Free energy of the spin-½ anisotropic XY antiferromagnet in a field on the bow-tie lattice at T = 6

The infinite bow-tie lattice has sites A and B in each cell (x,y). The bonds are A–A(1,0), A–B, A–B(−1,0), A–B(0,−1), A–B(−1,−1) and their translates, where a bare letter means cell 0. Each site has Pauli matrices X, Y, Z, and H is the sum of 2 XᵢXⱼ + YᵢYⱼ over bonds and −3 Zᵢ over sites. Bound f = −T ln tr e^(−H/T) per site.

Bounds are rounded outwards (lower ones down, upper ones up). Gaps and their scale Δ come from the printed numbers, and Δ is rounded up.

Cover the lattice with copies of a tile of N sites. The product of their Gibbs states gives Nf ≤ −T ln tr e^(−H_tile/T) + ⟨cut bonds⟩ (Gibbs–Bogoliubov). For a lower bound, put bonds related by H's symmetries in one class, and divide each coupling in the tile by the share of its class that the tiles keep. H is then the mean of that tiling's symmetric images, and as f is concave in H, Nf is at least the scaled tile's free energy.

The tile 1 = A, 2 = B has these levels.
even number of ↓: on ↑↑, ↓↓, [−6, 1; 1, 6] gives −√37, √37
odd number of ↓: on ↑↓, ↓↑, [0, 3; 3, 0] gives −3, 3
The trace is e^(1.0138) + e^(1/2) + e^(−1/2) + e^(−1.014) ≈ 5.374, and the cut bonds average zero, so f ≤ −5.0447. It lacks a class of bond, and so gives no lower bound.

The tile 1 = B(0,−1), 2 = A, 3 = B, 4 = A(1,0), repeated by (2,0) and (1,1), has these levels.
even number of ↓: −12.325, −7.040, −3 (×2), −0.004, 3, 9.022, 13.347
odd number of ↓: the characteristic polynomial has the factor E⁴ − 6E³ − 144E² + 414E − 137, and the levels are −10.866, −9, −√37, 0.383, 2.328, 3, √37, 14.155
With them unrounded, the trace is e^(2.05) + e^(1.81) + e^(3/2) + e^(1.17) + e^(1.01) + … ≈ 32.303, so f ≤ −5.2127. Scaling 1–2, 2–3, 1–4, 2–4, 3–4 by 2 makes the trace e^(2.67) + e^(2.53) + e^(2) + e^(1.96) + e^(1.05) + … ≈ 54.71, so f ≥ −6.0031.

These are the bounds from the most compact tiles found, with times that leave out that search.
N | bonds kept | f ≥ | f ≤ | time
2 | 1 of 5 | – | −5.0447 | <0.01 s
4 | 5 of 10 | −6.0031 | −5.2127 | <0.01 s
6 | 8 of 15 | −6.0252 | −5.2358 | 0.01 s
8 | 12 of 20 | −5.8964 | −5.2985 | 0.03 s
10 | 16 of 25 | −5.8818 | −5.3303 | 0.7 s

Now order the sites by y, then x, then letter. Give each a shield, a few earlier sites, and let h be its bonds to earlier sites plus its field. By strong subadditivity, f is at least the mean over sites of ⟨h⟩ − T[S(site and shield) − S(shield)]. Each term alone is at least −T ln λmax(R), where R is e^(−h/T) traced over the site.
A has the earlier neighbours B(−1,0), A(−1,0), B(0,−1), B(−1,−1), and R spans 2.255 to 4.585. Its shield then grows by B(1,−1).
B has the earlier neighbour A, and R has eigenvalues 2.383, 2.422. Its shield then grows by B(−1,0), B(1,−1), B(0,−1), B(2,−1).
So −3 ln(4.585 × 2.422) gives f ≥ −7.23. The Markov entropy decomposition instead minimizes that mean over density matrices that agree wherever their images under H's symmetries overlap, with shields grown to k sites. Its gap to the best tiling's f ≤ −5.3303 is given relative to Δ = 1.42, the most that the best lower bound lets f lie below −T ln 2.
k | unknown averages | f ≥ | gap/Δ | time
1 | 225 | −5.8656 | 38% | 0.5 s
2 | 225 | −5.8013 | 33% | 0.4 s
3 | 263 | −5.7359 | 29% | 0.4 s
4 | 360 | −5.6086 | 20% | 0.6 s
5 | 1661 | −5.5756 | 17% | 14 s

These are some uncertified averages in the density matrices that attain those bounds.
average | k = 1 | k = 2 | k = 5
⟨XX⟩ on A, A(1,0) | 0.002 | −0.125 | −0.120
⟨YY⟩ on A, A(1,0) | −0.081 | −0.066 | −0.078
⟨XX⟩ on A, B | −0.374 | −0.312 | −0.229
⟨YY⟩ on A, B | −0.086 | −0.096 | −0.099
⟨Z⟩ on A | 0.363 | 0.358 | 0.368
⟨Z⟩ on B | 0.340 | 0.361 | 0.392
⟨XX⟩ on B(−1,0), B(0,−1) | 0.800 | 0.142 | 0.035
⟨XX⟩ on B(−1,0), B(−1,−1) | 0.811 | 0.780 | 0.136
⟨XX⟩ on A(−1,0), B(0,−1) | −0.337 | 0.424 | 0.122

With translations as the only lattice symmetry, k = 2 gives −5.8361. For comparison, the high-temperature series −T ln 2 − (43/4)T⁻¹ + 9T⁻² + (1435/24)T⁻³ is no bound. It is set beside the bounds on f here.
T | k = 2 ≥ | tiles ≤ | series
24 | −17.173 | −16.979 | −17.063
12 | −9.307 | −8.974 | −9.116
6 | −5.802 | −5.330 | −5.424
3 | −4.430 | −3.900 | −2.448
3/2 | −3.983 | −3.438 | 13.510